Blume–Capel model on the triangular bilayer, with J₁, J₁′, J₃, h and D

The infinite triangular bilayer consists of the integer points (x, y, z) with z = 0 or 1, with metric R² = x² + xy + y² + z². Each site has a spin S = 0 or ±1, and H = Σ J SᵢSⱼ + Σ D Sᵢ² − Σ h Sᵢ, counting each pair once, with couplings labelled by symmetry class.

class | R² | example | pairs per site
1 | 1 | (0,0,0) to (1,0,0), Δz = 0 | 3
1′ | 1 | (0,0,0) to (0,0,1), Δz = ±1 | 1/2
3 | 3 | (0,0,0) to (1,1,0) | 3

Bound the ground-state energy per site, E₀, for (J₁, J₁′, J₃, h, D) = (8, −2, −2, 3, 14), (5, 1, 2, 14, 9), (3, 1, 1, 16, 1) and (3, 3, 1, 14, 4).

With spatial averages M = ⟨S⟩, Q = ⟨S²⟩ and C = ⟨SᵢSⱼ⟩, the energy per site is E = 3J₁C₁ + (1/2)J₁′C₁′ + 3J₃C₃ − hM + DQ. An inequality that holds in every state of a small cluster can be averaged over all the cluster's symmetry images. That makes it a linear constraint on these moments in any configuration, periodic or not. Below, a, b, c, … are the values on a cluster's sites, in order, and brackets give the classes of their pairs. Each step adds a constraint that the last optimum violates, and minimizes E again. The steps were picked from a wider search, with the final certificate known.

For (8, −2, −2, 3, 14), E = −3M + 14Q + 24C₁ − C₁′ − 6C₃. Term by term, E ≥ −34 at the moments (M, Q, C₁, C₁′, C₃) = (1, 0, −1, 1, 1).
On the site a (0,0,0), the integer N = a has ⟨N⟩ = M and ⟨N²⟩ = Q, so N(N−1) ≥ 0 gives L₁ = −M + Q ≥ 0. It was −1 at the last optimum; now linear programming gives E ≥ −31 at (0, 0, −1, 1, 1).
On (0,0,0), (1,1,0) [in class 3], (a−b)(a−b−1) ≥ 0 gives L₂ = Q − C₃ ≥ 0. It was −1; now E ≥ −25 at (0, 0, −1, 1, 0).
On (0,0,0), (1,0,0) [in class 1], (a+b)(a+b−1) ≥ 0 gives L₃ = −M + Q + C₁ ≥ 0. It was −1; now E ≥ −22 at (−1, 0, −1, 1, 0).
On the sites of L₃, (a+b)(a+b+1) ≥ 0 gives L₄ = M + Q + C₁ ≥ 0. It was −2; now E ≥ −17 at (0, 1, −1, 1, 1).
On the equilateral triangle a (0,0,0), b (1,0,0), c (0,1,0) [all pairs in class 1], (a+b+c)(a+b+c−1) ≥ 0 gives L₅ = −M + Q + 2C₁ ≥ 0. It was −1; now E ≥ −8 at (−1/3, 1, −2/3, 1, 1).
On the sites of L₅, (a+b+c)(a+b+c+1) ≥ 0 gives L₆ = M + Q + 2C₁ ≥ 0. It was −2/3; now E ≥ −5 at (0, 1, −1/2, 1, 1).
On the sites of L₅, ab + ac + bc ≥ −1 in all 3³ states, so L₇ = 1 + 3C₁ ≥ 0. It was −1/2; now E ≥ −11/3 at (0, 2/3, −1/3, 1, 2/3).
On (0,0,0), (0,0,1) [in class 1′], (a−b)(a−b−1) ≥ 0 gives L₈ = Q − C₁′ ≥ 0. It was −1/3; now E ≥ −10/3 at (0, 2/3, −1/3, 2/3, 2/3).
The certificate is E + 10/3 = 6L₂ + 5L₅ + 2L₆ + (10/3)L₇ + L₈, in which no term is negative. From above, a search of periodic cells suggests S = −1 where x − y ≡ 0 mod 3; S = +1 for 1; otherwise S = 0 (6-site cell). Per cell SᵢSⱼ sums to −6 over 18, 2 over 3 and 12 over 18 pairs, which matches the optimum, so E₀ = −10/3.
Relative to the ordering energy (a uniformly random configuration’s energy minus this one’s), 28/3 + 10/3 = 38/3, the gap went 242%, 218%, 171%, 147%, 108%, 37%, 13%, 2.6%, 0, and dropping one constraint reopens it to 21% (L₂), 13% (L₅), 5.3% (L₆), 13% (L₇) or 2.6% (L₈). For general couplings the multipliers are −3J₃ on L₂, (J₁′ + 6J₃ + 2h + 2D)/4 on L₅, (J₁′ + 6J₃ − 2h + 2D)/4 on L₆, (3J₁ − J₁′ − 6J₃ − 2D)/3 on L₇ and −J₁′/2 on L₈. Varying D alone, the proof holds for 10 ≤ D ≤ 19. Below 10 the structure is beaten by S = −1 where x − y ≡ 0 mod 3; otherwise S = +1 (6-site cell), with moments (1/3, 1, −1/3, 1, 1). Above 19 it is beaten by S = 0 everywhere, with moments (0, 0, 0, 0, 0).

For (5, 1, 2, 14, 9), E = −14M + 9Q + 15C₁ + (1/2)C₁′ + 6C₃. With L₁ to L₈, E ≥ −23/2 at (1, 1, 0, −1, −1).
On (2,0,0), (0,1,0), (1,2,0) [all pairs in class 3], (a+b+c)(a+b+c−1) ≥ 0 gives L₉ = −M + Q + 2C₃ ≥ 0. It was −2; now E ≥ −11/2 at (1, 1, 0, −1, 0).
On the sites of L₈, (a+b)(a+b−1) ≥ 0 gives L₁₀ = −M + Q + C₁′ ≥ 0. It was −1; now E ≥ −5 at (1, 1, 0, 0, 0).
On the rhombus a (0,0,0), b (1,0,0), c (0,1,0), d (1,1,0) [ab, ac, bc, bd, cd in class 1; ad in 3], N = a+b+c+d has ⟨N⟩ = 4M and ⟨N²⟩ = 4Q + 10C₁ + 2C₃, so (N−1)(N−2) ≥ 0 gives L₁₁ = 1 − 6M + 2Q + 5C₁ + C₃ ≥ 0. It was −3; now E ≥ −7/4 at (1/12, 3/4, −1/3, −2/3, −1/3).
On the sites of L₁₁, N = a+b+c+d has ⟨N⟩ = 4M and ⟨N²⟩ = 4Q + 10C₁ + 2C₃, so N(N−1) ≥ 0 gives L₁₂ = −2M + 2Q + 5C₁ + C₃ ≥ 0. It was −2/3; now E ≥ −5/4 at (1/4, 1/4, 0, 0, 0).
The certificate is E + 5/4 = L₁ + (3/2)L₉ + (1/2)L₁₀ + (5/4)L₁₁ + (7/4)L₁₂. Take S = +1 at (0,0,0), (0,1,1); otherwise S = 0, with periods (2,0,0), (0,2,0) (8-site cell). Per cell SᵢSⱼ sums to 0 over 24, 0 over 4 and 0 over 24 pairs, which matches the optimum, so E₀ = −5/4.
Relative to the ordering energy, 6 + 5/4 = 29/4, the gap went 141%, 59%, 52%, 6.9%, 0, and dropping one constraint reopens it to 41% (L₉), 6.9% (L₁₀), 52% (L₁₁) or 6.9% (L₁₂). Dropping just L₁ costs nothing. The simpler choice of S = 0 everywhere has moments (0, 0, 0, 0, 0), so the certificate's nonzero term is L₁₁ = 1, and it lies (5/4)·1 = 5/4 above the lower bound.

For (3, 1, 1, 16, 1), E = −16M + Q + 9C₁ + (1/2)C₁′ + 3C₃. With L₁ to L₁₂, E ≥ −48/5 at (1, 1, 3/5, 0, 0).
On the sites of L₃, −a − b + ab ≥ −1 in all 3² states, so L₁₃ = 1 − 2M + C₁ ≥ 0. It was −2/5; now E ≥ −70/9 at (5/9, 1, 1/9, −4/9, −2/9).
On the sites of L₂, −a − b + ab ≥ −1 in all 3² states, so L₁₄ = 1 − 2M + C₃ ≥ 0. It was −1/3; now E ≥ −29/4 at (1/2, 1, 0, −1/2, 0).
On the sites of L₈, −a − b + ab ≥ −1 in all 3² states, so L₁₅ = 1 − 2M + C₁′ ≥ 0. It was −1/2; now E ≥ −7 at (1/2, 1, 0, 0, 0).
The certificate is E + 7 = (3/2)L₁₁ + (3/2)L₁₃ + (3/2)L₁₄ + (1/2)L₁₅ + 2(1 − Q). Take S = −1 at (0,0,0), (1,0,1); otherwise S = +1, with periods (2,0,0), (0,2,0) (8-site cell). Per cell SᵢSⱼ sums to 0 over 24, 0 over 4 and 0 over 24 pairs, which matches the optimum, so E₀ = −7.
Relative to the ordering energy, 2/3 + 7 = 23/3, the gap went 34%, 10%, 3.3%, 0, and dropping one constraint reopens it to 12% (L₁₁), 12% (L₁₃), 6.5% (L₁₄) or 3.3% (L₁₅). As C₁′ = (1/3)L₁₁ − (5/3)L₁₃ − (1/3)L₁₄ + L₁₅ + (2/3)(1 − Q), any configuration within ε of E₀ has −(10/9)ε ≤ C₁′ ≤ 2ε.

For (3, 3, 1, 14, 4), E = −14M + 4Q + 9C₁ + (3/2)C₁′ + 3C₃. With L₁ to L₁₅, E ≥ −17/5 at (1/4, 1, −9/40, −1/2, −3/8).
On the centred triangle a (1,−1,0), b (−1,0,0), c (0,0,0), d (0,1,0) [ac, bc, cd in 1; ab, ad, bd in 3], N = a+b+c+d has ⟨N⟩ = 4M and ⟨N²⟩ = 4Q + 6C₁ + 6C₃, so (N−1)(N−2) ≥ 0 gives L₁₆ = 1 − 6M + 2Q + 3C₁ + 3C₃ ≥ 0. It was −3/10; now E ≥ −13/4 at (1/4, 3/4, −1/6, −1/2, −1/6).
The certificate is E + 13/4 = (5/4)L₁₁ + (1/4)L₁₂ + (3/2)L₁₅ + (1/2)L₁₆. Take S = −1 at (0,0,0), (1,0,1); S = 0 at (1,1,0), (0,1,1); otherwise S = +1, with periods (2,0,0), (0,2,0) (8-site cell). Per cell SᵢSⱼ sums to −4 over 24, −2 over 4 and −4 over 24 pairs, which matches the optimum, so E₀ = −13/4.
Relative to the ordering energy, 8/3 + 13/4 = 71/12, the gap went 2.5%, 0, and dropping one constraint reopens it to 14% (L₁₁), 2.1% (L₁₂), 8.5% (L₁₅) or 2.5% (L₁₆). For general couplings the multipliers are D − J₁ − J₃ on L₁₀, (h + D − J₁ − J₁′ − 7J₃)/4 on L₁₁, (4J₁ + J₁′ + 4J₃ − h − D)/4 on L₁₂, (2J₁ + J₁′ + 2J₃ − 2D)/2 on L₁₅ and (5J₃ − J₁)/4 on L₁₆. Varying h alone, the proof holds for 9 ≤ h ≤ 15. Above 15 the structure is beaten by S = −1 at (0,0,0), (1,0,1); otherwise S = +1, with periods (2,0,0), (0,2,0) (8-site cell), with moments (1/2, 1, 0, 0, 0).

The searches whose results were kept took 0.4 s.